Moment bounds for a dimer of edge-sharing t₂g ions with five electrons

The cluster has six orbitals and five electrons, with model parameters in eV:
- ions A and B: orbitals xz, yz and xy at ε = 0; U = 1.5, J = 0.3
Each atom has Σ εᵢnᵢ + U Σ nᵢ↑nᵢ↓, plus Kanamori's (U − 5J/2)nᵢnⱼ − 2J Sᵢ·Sⱼ + J(c†ᵢ↑c†ᵢ↓cⱼ↓cⱼ↑ + h.c.) for each pair of its orbitals. The hopping −t Σσ (c†ᵢσ cⱼσ + h.c.) has t = 1 for A(xy)–B(xy); t = −0.2 for A(xz)–B(yz) and A(yz)–B(xz).

E(S) is this finite model's lowest energy with total spin S, measured from 2.4 eV, the rounded minimum without hopping. Do high-degree operators on single atoms or bilinears between atoms give the better lower bound?

Bounds are rounded outwards (lower ones down, upper ones up, after a tiny safety margin that can shift even round values). Gaps and percentages come from the printed numbers.

Writing n(s) for n electrons with spin s, the interacting atoms have these lowest energies at and near their fillings:
- A and B: 1(1/2) at 0; 2(0) at 1.2; 2(1) at 0.6; 3(1/2) at 2.7; 3(3/2) at 1.8; 4(0) at 5.7; 4(1) at 5.1

Without hopping, a lowest state has 2(1) on A and 3(3/2) on B, at 0.6 + 1.8. With it, numerical eigenvectors give E(1/2) ≤ −1.3608, E(3/2) ≤ −1.2670 and E(5/2) ≤ −0.9999. For certified lower bounds we minimize ⟨H⟩ over symmetric moments that make ⟨X†Y⟩ positive semidefinite for X and Y in one list for the whole cluster, in a state annihilated by Σnᵢ − 5, by the total Sᶻ − S and S⁺, and by operators that lead to an impossible sector. The list always has 1, c, c† and the bilinears within each atom.

One route adds the bilinears between atoms, which gives the D, Q and G conditions. The other makes each interacting atom's density matrix positive, and adds the spin-½ parts of its cubic operators c†cc and quintic ones c†c†ccc, with adjoints, in which just one orbital, a hopping one, appears an odd number of times. For example, with A's orbitals numbered in order, the commutator of c₁↑ with that atom's energy is 1.5n₁↓c₁↑ + 0.6n₂↑c₁↑ + 0.9n₂↓c₁↑ − 0.3S⁻₂c₁↓ + 0.3c†₁↓c₂↓c₂↑ + 0.6n₃↑c₁↑ + 0.9n₃↓c₁↑ − 0.3S⁻₃c₁↓ + 0.3c†₁↓c₃↓c₃↑. Spin dressing adds Sᶻc↑ + S⁻c↓, with an ion's spin and another atom's hopping electron.

constraints | moments for each S | seconds | E(1/2) ≥ | E(3/2) ≥ | E(5/2) ≥ | gap/|E(1/2)|
atomic density matrices | 106, 106, 106 | 0.2 | −2.601 | −1.985 | −1.0001 | 91%
those + cubic | 216, 216, 216 | 0.4 | −1.598 | −1.434 | −1.0001 | 17%
those + cubic + quintic | 1254, 1254, 1254 | 19 | −1.560 | −1.395 | −1.0001 | 15%
DQG | 96, 96, 96 | 0.3 | −1.489 | −1.2860 | −1.0001 | 9.4%
DQG + atomic density matrices | 134, 134, 134 | 0.3 | −1.472 | −1.2800 | −1.0001 | 8.2%
both routes | 1260, 1260, 1260 | 23 | −1.4064 | −1.2701 | −1.0001 | 3.4%
both + spin dressing | 1368, 1368, 1368 | 29 | −1.4016 | −1.2698 | −1.0001 | 3.0%

For the doublet, which hopping takes down to −1.36 eV, the atomic route leaves 1.6 times the gap that DQG does. The trial states put the quartet 93.8 meV above the doublet, and the table proves at least 91 meV. These are some uncertified optimal moments for S = 1/2, each rounded on its own, where a hop is Σσ (c†c + h.c.).

mean of | first row | with cubic | DQG | last row | trial state, symmetrized
electrons in A(xz) | 0.750 | 0.795 | 0.761 | 0.755 | 0.751
electrons in A(xy) | 1.000 | 0.909 | 0.977 | 0.991 | 0.997
spin squared on A | 2.875 | 2.310 | 2.175 | 2.103 | 2.084
hop A(xz)–B(yz) | −1.500 | −1.097 | −0.789 | −0.887 | −0.840
hop A(xy)–B(xy) | 2.000 | 1.663 | 1.708 | 1.728 | 1.750
spin product of A and B | −2.500 | −1.935 | −1.800 | −1.728 | −1.709

Scaling every hopping changes the comparison as follows, leaving out S = 5/2 (within 1 meV throughout).

S | factor | E(S) ≤ | with cubic | gap | DQG | gap
1/2 | 0.25 | −0.1419 | −0.308 | 117% | −0.276 | 95%
1/2 | 0.5 | −0.4360 | −0.652 | 50% | −0.588 | 35%
1/2 | 2 | −3.6474 | −3.888 | 6.6% | −3.7216 | 2.0%
1/2 | 4 | −8.6263 | −8.828 | 2.3% | −8.6616 | 0.41%
3/2 | 0.25 | −0.1999 | −0.304 | 52% | −0.2502 | 25%
3/2 | 0.5 | −0.4406 | −0.630 | 43% | −0.4919 | 12%
3/2 | 2 | −3.3413 | −3.3905 | 1.5% | −3.3454 | 0.12%
3/2 | 4 | −7.6732 | −7.6888 | 0.20% | −7.6743 | 0.014%